A sum of squares for the cluster model in a field on an open ladder of three rungs

Each site has a spin ½ with Pauli matrices X, Y, Z, and a string is a product of these. Enclose the lowest eigenvalue E₀ of
  (a) H = −3X₁Z₂Z₃ − 3Z₁X₂Z₄ − 3Z₁X₃Z₄Z₅ − 3Z₂Z₃X₄Z₆ − 3Z₃X₅Z₆ − 3Z₄Z₅X₆ − 2Y₁ − 2Y₂ − 2Y₃ − 2Y₄ − 2Y₅ − 2Y₆
  (b) H = −X₁Z₂Z₃ − Z₁X₂Z₄ − 3Z₁X₃Z₄Z₅ − 3Z₂Z₃X₄Z₆ − Z₃X₅Z₆ − Z₄Z₅X₆ − Y₁ − Y₂ − 2Y₃ − 2Y₄ − Y₅ − Y₆

Bounds are rounded outwards (lower ones down, upper ones up). Unless stated otherwise, percentages come from the rounded numbers as printed.

(a) Giving each term its own lowest eigenvalue, E₀ ≥ −30. The aim is to write the energy as a constant plus squares A†A, whose means cannot be negative. H is unchanged by the site permutations (1 5)(2 6) and (1 2)(3 4)(5 6). Average the ground state over the group that these generate, and write ≃ between operators that then have equal means. Then H ≃ −12X₁Z₂Z₃ − 6Z₁X₃Z₄Z₅ − 8Y₁ − 4Y₃. In A†A, two strings with real coefficients leave a cross term only if they commute, and a relative factor i reverses that. Take
  A₁ = 6X₁Z₂Z₃ − 6Z₁X₃Z₄Z₅ − 2Y₁ + 3Y₂ − 2Y₄
    A₁² = 89 − 72Y₁Z₂Y₃Z₄Z₅ − 24X₁Z₂Z₃Y₄ − 36Z₁Y₂X₃Z₄Z₅ − 12Y₁Y₂ + 8Y₁Y₄ − 12Y₂Y₄ ≃ 89 − 72Y₁Z₂Y₃Z₄Z₅ − 24Z₁X₂Y₃Z₄ − 36Z₁Y₂X₃Z₄Z₅ − 12Y₁Y₂ + 8Y₁Y₄ − 12Y₁Y₃
  A₂ = 4X₁Z₂X₃ − 4X₁X₂Z₃ + 2Z₁Z₂Z₃ − 3X₁X₂Z₄ − 6Z₁Z₂Z₄ + 5X₁X₃Z₄Z₅ + 5Z₁Z₃Z₄Z₅
    A₂² = 131 − 32Y₂Y₃ − 66Y₁Y₃ + 60Z₂Z₄Z₅ − 60Y₁Z₂Y₃Z₄Z₅ − 20Y₁Y₂ − 36Y₁Y₂Z₃Z₄ − 30X₂X₃Z₅ − 60Z₂Z₃Z₅ ≃ 131 − 32Y₁Y₄ − 66Y₁Y₃ − 60Y₁Z₂Y₃Z₄Z₅ − 20Y₁Y₂ − 36Y₁Y₂Z₃Z₄ − 30Z₁X₃X₆
  A₃ = 10 − 3Z₂Z₃X₄Z₆ − Z₃X₅Z₆ − 5Z₄Z₅X₆ − 2Y₄ − Y₅ − 3Y₆
    A₃² = 149 − 60Z₂Z₃X₄Z₆ − 20Z₃X₅Z₆ − 100Z₄Z₅X₆ − 40Y₄ − 20Y₅ − 60Y₆ + 6Z₂X₄X₅ + 30Z₂Z₃Y₄Z₅Y₆ + 6Z₂Z₃X₄Y₅Z₆ + 10Z₃Z₄Y₅Y₆ + 4Z₃Y₄X₅Z₆ + 4Y₄Y₅ + 12Y₄Y₆ + 6Y₅Y₆ ≃ 149 − 60Z₁X₃Z₄Z₅ − 120X₁Z₂Z₃ − 40Y₃ − 80Y₁ + 6Z₁X₃X₆ + 30Y₁Z₂Y₃Z₄Z₅ + 6Z₁Y₂X₃Z₄Z₅ + 10Y₁Y₂Z₃Z₄ + 4Z₁X₂Y₃Z₄ + 4Y₁Y₄ + 12Y₁Y₃ + 6Y₁Y₂
Let W = A₁² + A₂² + 6A₃², and compare it with the energy term by term:
operator | coefficient in W | in 60H
X₁Z₂Z₃ | 6·(−120) = −720 | −720
Z₁X₃Z₄Z₅ | 6·(−60) = −360 | −360
Y₁ | 6·(−80) = −480 | −480
Y₃ | 6·(−40) = −240 | −240
Y₁Z₂Y₃Z₄Z₅ | −72 − 60 + 6·30 = 48 | 0
Z₁X₂Y₃Z₄ | −24 + 6·4 = 0 | 0
Z₁Y₂X₃Z₄Z₅ | −36 + 6·6 = 0 | 0
Y₁Y₂ | −12 − 20 + 6·6 = 4 | 0
Y₁Y₄ | 8 − 32 + 6·4 = 0 | 0
Y₁Y₃ | −12 − 66 + 6·12 = −6 | 0
Y₁Y₂Z₃Z₄ | −36 + 6·10 = 24 | 0
Z₁X₃X₆ | −30 + 6·6 = 6 | 0
1 | 89 + 131 + 6·149 = 1114 | 0
So 60H ≃ W − 1114 − 48Y₁Z₂Y₃Z₄Z₅ − 4Y₁Y₂ + 6Y₁Y₃ − 24Y₁Y₂Z₃Z₄ − 6Z₁X₃X₆. As ⟨W⟩ ≥ 0 and no string's mean exceeds 1 in size, E₀ ≥ (−1114 − 48 − 4 − 6 − 24 − 6)/60 = −601/30 ≥ −20.0334.

For an upper bound, start from the state with X₁Z₂Z₃ = Z₁X₂Z₄ = Z₁X₃Z₄Z₅ = Z₄Z₅X₆ = Z₂Z₃X₄Z₆ = Z₃X₅Z₆ = 1. With c = cos θ and s = sin θ, U = exp(iθG/2) has U†PU = cP + i·sPG if P anticommutes with G. Apply U in turn for
  G = Z₄X₅X₆, c₁ = 40/41, s₁ = 9/41
  G = X₁X₂Z₄, c₂ = 40/41, s₂ = 9/41
  G = Z₂Z₃X₄X₆, c₃ = 40/41, s₃ = 9/41
  G = X₂Z₃X₄Z₆, c₄ = 40/41, s₄ = 9/41
Only products of the fixed strings have nonzero means in the starting state, so ⟨X₁Z₂Z₃⟩ = ⟨Z₁X₂Z₄⟩ = c₂c₄ = 1600/1681, ⟨Z₁X₃Z₄Z₅⟩ = c₁c₂ = 1600/1681, ⟨Z₂Z₃X₄Z₆⟩ = c₃c₄ − s₁s₂s₃s₄ = 2683039/2825761, ⟨Z₃X₅Z₆⟩ = ⟨Z₄Z₅X₆⟩ = c₁c₃ = 1600/1681, ⟨Y₁⟩ = s₂ = 9/41, ⟨Y₂⟩ = s₁s₂s₃c₄ + c₃s₄ = 634320/2825761, ⟨Y₃⟩ = ⟨Y₄⟩ = 0, ⟨Y₅⟩ = s₁ = 9/41, ⟨Y₆⟩ = s₃c₄ + s₁s₂c₃s₄ = 634320/2825761. This gives ⟨H⟩ = −3·(1600/1681) − 3·(1600/1681) − 3·(1600/1681) − 3·(2683039/2825761) − 3·(1600/1681) − 3·(1600/1681) − 2·(9/41) − 2·(634320/2825761) − 2·(9/41) − 2·(634320/2825761) ≤ −18.9016.

Hence −20.0334 ≤ E₀ ≤ −18.9016, a gap of 6.0% of the trial energy's depth below the spectrum's mean (at 0). Numerically (uncertified) E₀ ≈ −19.2417, so the lower bound has 70% of the slack. Of the unrounded lower bound's slack in the ground state, in shares rounded to add up, the squares in turn hold 19%, 18%, 34%, and the leftover terms 29%.

(b) Term by term, E₀ ≥ −18. Average as before. Then H ≃ −4X₁Z₂Z₃ − 6Z₁X₃Z₄Z₅ − 4Y₁ − 4Y₃. Take
  A₁ = 6 − X₁Z₂Z₃ − 4Z₁X₃Z₄Z₅ − Y₁ − 2Y₃ − iZ₁X₃Z₄X₅
    A₁†A₁ = 59 − 12X₁Z₂Z₃ − 48Z₁X₃Z₄Z₅ − 12Y₁ − 24Y₃ + 8Y₁Z₂Y₃Z₄Z₅ − 8Y₅ + 4Y₁Y₃ − 2X₁X₃Z₄X₅ + 4Z₁Z₃Z₄X₅ ≃ 59 − 12X₁Z₂Z₃ − 48Z₁X₃Z₄Z₅ − 20Y₁ − 24Y₃ + 8Y₁Z₂Y₃Z₄Z₅ + 4Y₁Y₃ − 2X₁X₃Z₄X₅ + 4Z₁Z₃Z₄X₅
  A₂ = 2Z₃X₅X₆ + 2Z₄X₅X₆ − 5X₃X₅Z₆ − Z₃Z₅Z₆ + 4Z₄Z₅Z₆ − 3Z₁X₃Z₄X₅ − 5Z₁Z₃Z₄Z₅
    A₂² = 84 − 20Y₃Y₆ − 12Y₅Y₆ − 12Z₃Z₄Y₅Y₆ − 12Z₁X₃X₆ − 40Y₃Y₅ + 40Z₁Z₄Z₆ − 56Z₁Y₃Z₄Y₅Z₆ − 40Z₁Z₃Z₆ ≃ 84 − 20Y₁Y₄ − 12Y₁Y₂ − 12Y₁Y₂Z₃Z₄ − 12Z₁X₃X₆ − 40Y₁Y₃ − 56Y₁Z₂Y₃Z₄Z₅
  A₃ = 12 − 3Z₂Z₃X₄Z₆ − 6Z₃X₅Z₆ − Z₄Z₅X₆ − 4Y₃ − 2Y₅ − 3Y₆ − 3iX₁X₂Z₄ + 3iX₁X₃Z₄Z₅
    A₃†A₃ = 237 − 72Z₂Z₃X₄Z₆ − 144Z₃X₅Z₆ − 24Z₄Z₅X₆ − 96Y₃ − 48Y₅ − 72Y₆ + 36Z₂X₄X₅ + 6Z₂Z₃Y₄Z₅Y₆ + 12Z₂Z₃X₄Y₅Z₆ + 12Z₃Z₄Y₅Y₆ + 8Y₃Z₄Z₅X₆ + 16Y₃Y₅ + 24Y₃Y₆ − 24X₁Z₃Z₄Z₅ + 12Y₅Y₆ + 12X₁X₃Z₄X₅ − 18X₂X₃Z₅ ≃ 237 − 72Z₁X₃Z₄Z₅ − 168X₁Z₂Z₃ − 96Y₃ − 120Y₁ + 18Z₁X₃X₆ + 6Y₁Z₂Y₃Z₄Z₅ + 12Z₁Y₂X₃Z₄Z₅ + 12Y₁Y₂Z₃Z₄ + 8Z₁X₂Y₃Z₄ + 16Y₁Y₃ + 24Y₁Y₄ − 24Z₁Z₃Z₄X₅ + 12Y₁Y₂ + 12X₁X₃Z₄X₅
Let W = 6A₁†A₁ + A₂² + A₃†A₃:
operator | in W | in 60H
X₁Z₂Z₃ | 6·(−12) − 168 = −240 | −240
Z₁X₃Z₄Z₅ | 6·(−48) − 72 = −360 | −360
Y₁ | 6·(−20) − 120 = −240 | −240
Y₃ | 6·(−24) − 96 = −240 | −240
Y₁Z₂Y₃Z₄Z₅ | 6·8 − 56 + 6 = −2 | 0
Y₁Y₃ | 6·4 − 40 + 16 = 0 | 0
X₁X₃Z₄X₅ | 6·(−2) + 12 = 0 | 0
Z₁Z₃Z₄X₅ | 6·4 − 24 = 0 | 0
Y₁Y₄ | −20 + 24 = 4 | 0
Y₁Y₂ | −12 + 12 = 0 | 0
Y₁Y₂Z₃Z₄ | −12 + 12 = 0 | 0
Z₁X₃X₆ | −12 + 18 = 6 | 0
Z₁Y₂X₃Z₄Z₅ | 12 | 0
Z₁X₂Y₃Z₄ | 8 | 0
1 | 6·59 + 84 + 237 = 675 | 0
So 60H ≃ W − 675 + 2Y₁Z₂Y₃Z₄Z₅ − 4Y₁Y₄ − 6Z₁X₃X₆ − 12Z₁Y₂X₃Z₄Z₅ − 8Z₁X₂Y₃Z₄. Thus E₀ ≥ (−675 − 2 − 4 − 6 − 12 − 8)/60 = −707/60 ≥ −11.7834.

For an upper bound, start from the state with X₁Z₂Z₃ = Z₁X₂Z₄ = Z₁X₃Z₄Z₅ = Z₄Z₅X₆ = Z₂Z₃X₄Z₆ = Z₃X₅Z₆ = 1. Apply U in turn for
  G = X₄Z₅X₆, c₁ = 24/25, s₁ = 7/25
  G = X₃X₅Z₆, c₂ = 24/25, s₂ = 7/25
Then ⟨X₁Z₂Z₃⟩ = ⟨Z₃X₅Z₆⟩ = c₂ = 24/25, ⟨Z₁X₂Z₄⟩ = ⟨Z₄Z₅X₆⟩ = c₁ = 24/25, ⟨Z₁X₃Z₄Z₅⟩ = ⟨Z₂Z₃X₄Z₆⟩ = c₁c₂ = 576/625, ⟨Y₁⟩ = ⟨Y₂⟩ = ⟨Y₅⟩ = ⟨Y₆⟩ = 0, ⟨Y₃⟩ = s₂ = 7/25, ⟨Y₄⟩ = s₁ = 7/25. This gives ⟨H⟩ = −24/25 − 24/25 − 3·(576/625) − 3·(576/625) − 24/25 − 24/25 − 2·(7/25) − 2·(7/25) = −10.4896.

Hence −11.7834 ≤ E₀ ≤ −10.4896, a gap of 12% of the trial energy's depth below the spectrum's mean (at 0). Numerically E₀ ≈ −10.8618, so the lower bound has 71% of the slack. The squares hold 26%, 14%, 16%, and the leftover terms 44%.